Sturmian bounds for H₈⁷⁺ as a piece of the face-centred cubic lattice

Nuclei 1–8, each of charge 1, are fixed at (0,1,0), (1,0,2), (1,1,1), (2,0,1), (2,1,2), (3,0,2), (3,1,1) and (4,2,1), in units of 1.2/√2. An electron in ℝ³, at distances r₁, …, r₈ from them, has H = −½Δ − 1/r₁ − … − 1/r₈ in atomic units. We enclose its ground energy E.

Bounds are rounded outwards (lower ones down, upper ones up), and the ratios Mv/v up for E's lower bound and down for its upper one. Gaps and percentages of −E come from the printed bounds.

The point group C₂ makes the sites within {1,8}, {2,6}, {3,7} and {4,5} equivalent. The table gives the distances Rᵢⱼ, the potential of the other charges Zⱼ, and ⟨H⟩ (rounded up) in each nucleus's own 1s orbital. Distances, overlaps and matrices are shown rounded, but used unrounded.
site | to 1 | to 2 | to 3 | to 4 | to 5 | to 6 | to 7 | to 8 | Σ Zⱼ/Rᵢⱼ | 1s energy
1 | 0 | 2.08 | 1.2 | 2.08 | 2.4 | 3.17 | 2.68 | 3.6 | 3.18 | −3.44
2 | 2.08 | 0 | 1.2 | 1.2 | 1.2 | 1.70 | 2.08 | 3.17 | 4.37 | −4.26
3 | 1.2 | 1.2 | 0 | 1.2 | 1.2 | 2.08 | 1.70 | 2.68 | 4.78 | −4.52
4 | 2.08 | 1.2 | 1.2 | 0 | 1.2 | 1.2 | 1.2 | 2.4 | 5.06 | −4.69
Site 4 gives E ≤ −4.69, and merging all 8 units of charge gives E ≥ −32.

In the inner product of −½Δ + k²/2, k/rᵢ = Σₙ Pᵢₙ/n, where Pᵢₙ projects on the n² Sturmians of shell n about site i (hydrogen orbitals, all with exponent k). So H ≥ −k²/2 exactly when K = Σ ZᵢPᵢₙ/n is at most k (Birman–Schwinger). Past shell N, replacing 1/n by 1/(N+1) raises K and gives a lower bound on E, while replacing it by 0 gives an upper bound. As Σₙ Pᵢₙ = 1, either leaves a finite matrix.

For N = 1, K ≤ 4 + ½Σ ZᵢPᵢ₁, and that sum's nonzero eigenvalues are those of Mᵢⱼ = S(Rᵢⱼ)Zⱼ, with the overlap S(R) = (1+kR)e^(−kR). For a positive v, the top one lies between the least and greatest (Mv)ᵢ/vᵢ (Collatz–Wielandt). At k = 4.6, S(1.2) = 0.026, S(1.70) = 0.0036, S(2.08) = 0.00074 and the rest are under 0.0005. Here are M, with its columns summed over equivalent sites, and a v:
M | 1,8 | 2,6 | 3,7 | 4,5 | v | Mv/v
1 | 1.000 | 0.001 | 0.026 | 0.001 | 1 | 1.028
2 | 0.001 | 1.004 | 0.027 | 0.052 | 1 | 1.084
3 | 0.026 | 0.027 | 1.004 | 0.052 | 1 | 1.109
4 | 0.001 | 0.052 | 0.052 | 1.026 | 1 | 1.132
So K ≤ 4 + 1.132/2 ≤ 4.6, and E ≥ −10.58.
For the upper bound, K ≥ Σ ZᵢPᵢ₁. At k = 2.15, S(1.2) = 0.271, S(1.70) = 0.121, S(2.08) = 0.063, S(2.4) = 0.035, S(2.68) = 0.021, S(3.17) = 0.0085 and S(3.6) = 0.0038. Here are M, with its columns summed over equivalent sites, and a v:
M | 1,8 | 2,6 | 3,7 | 4,5 | v | Mv/v
1 | 1.004 | 0.071 | 0.292 | 0.098 | 3 | 2.300
2 | 0.071 | 1.121 | 0.334 | 0.543 | 8 | 2.159
3 | 0.292 | 0.334 | 1.121 | 0.543 | 8 | 2.242
4 | 0.098 | 0.543 | 0.543 | 1.271 | 10 | 2.168
So K reaches 2.159 ≥ 2.15, and E ≤ −2.31125.

More shells, with k tuned, give these bounds in interval arithmetic. Only functions invariant under C₂ are needed, as the ground state is positive.
N | functions | tail 8/(N+1) | lower | upper | gap/(−E) | time
1 | 4 | 4 | −10.4 | −2.3 | 139% | 80 ms
2 | 20 | 8/3 | −6.74 | −3.88 | 49% | 50 ms
3 | 56 | 2 | −6.08 | −4.90 | 20% | 70 ms
4 | 120 | 8/5 | −5.91 | −5.40 | 8.8% | 90 ms
6 | 364 | 8/7 | −5.839 | −5.774 | 1.1% | 0.3 s
8 | 816 | 8/9 | −5.830 | −5.813 | 0.29% | 1.6 s
10 | 1540 | 8/11 | −5.8273 | −5.8191 | 0.14% | 6.5 s
From N = 6 to 10 the gap falls like N^−4.1. The upper bound passes site 4's −4.69 by N = 3. An uncertified Ritz calculation in 380 Gaussians gives −5.8242.

A cut only misprices the weight beyond it. Here, uncertified, are the N = 10 trial state's weights ⟨Pᵢₙ⟩ in percent, the Gaussians' ⟨1/rᵢ⟩ = −∂E/∂Zᵢ, and the same derivative of the N = 2 lower bound.
site | n=1 | 2 | 3 | 4 | 5 | 6 | 7 | n>7 | ⟨1/rᵢ⟩ | at N=2
1 | 0.4 | 3.0 | 12.6 | 27.5 | 31.1 | 17.2 | 4.8 | 3.4 | 0.481 | 0.929
2 | 10.2 | 29.5 | 38.2 | 17.6 | 2.8 | 0.7 | 0.3 | 0.7 | 0.896 | 1.25
3 | 14.4 | 31.9 | 35.4 | 14.9 | 2.1 | 0.5 | 0.2 | 0.6 | 0.970 | 1.28
4 | 27.3 | 43.5 | 25.1 | 2.8 | 0.5 | 0.2 | 0.2 | 0.4 | 1.22 | 1.56
So ⟨−½Δ⟩ ≈ −5.824 + 2×0.481 + 2×0.896 + 2×0.970 + 2×1.22 ≈ 1.3. Cutting only some sites from 8 shells to 2 drops the lower bound from −5.830 to −6.351 for {1,8} (9.0% of −E), −5.937 for {2,6} (1.8%), −5.917 for {3,7} (1.5%) and −5.856 for {4,5} (0.45%).

Changing the charge of {2,6}, at N = 8:
charge | E
0.25 | [−4.578, −4.563]
0.5 | [−4.976, −4.961]
0.75 | [−5.393, −5.377]
1 | [−5.830, −5.813]
1.25 | [−6.292, −6.269]
1.5 | [−6.781, −6.750]
E is concave in it, with slope −2⟨1/r₂⟩. So the chords from 1 to 0.75 and 1.25 prove 0.84 ≤ ⟨1/r₂⟩ ≤ 0.958.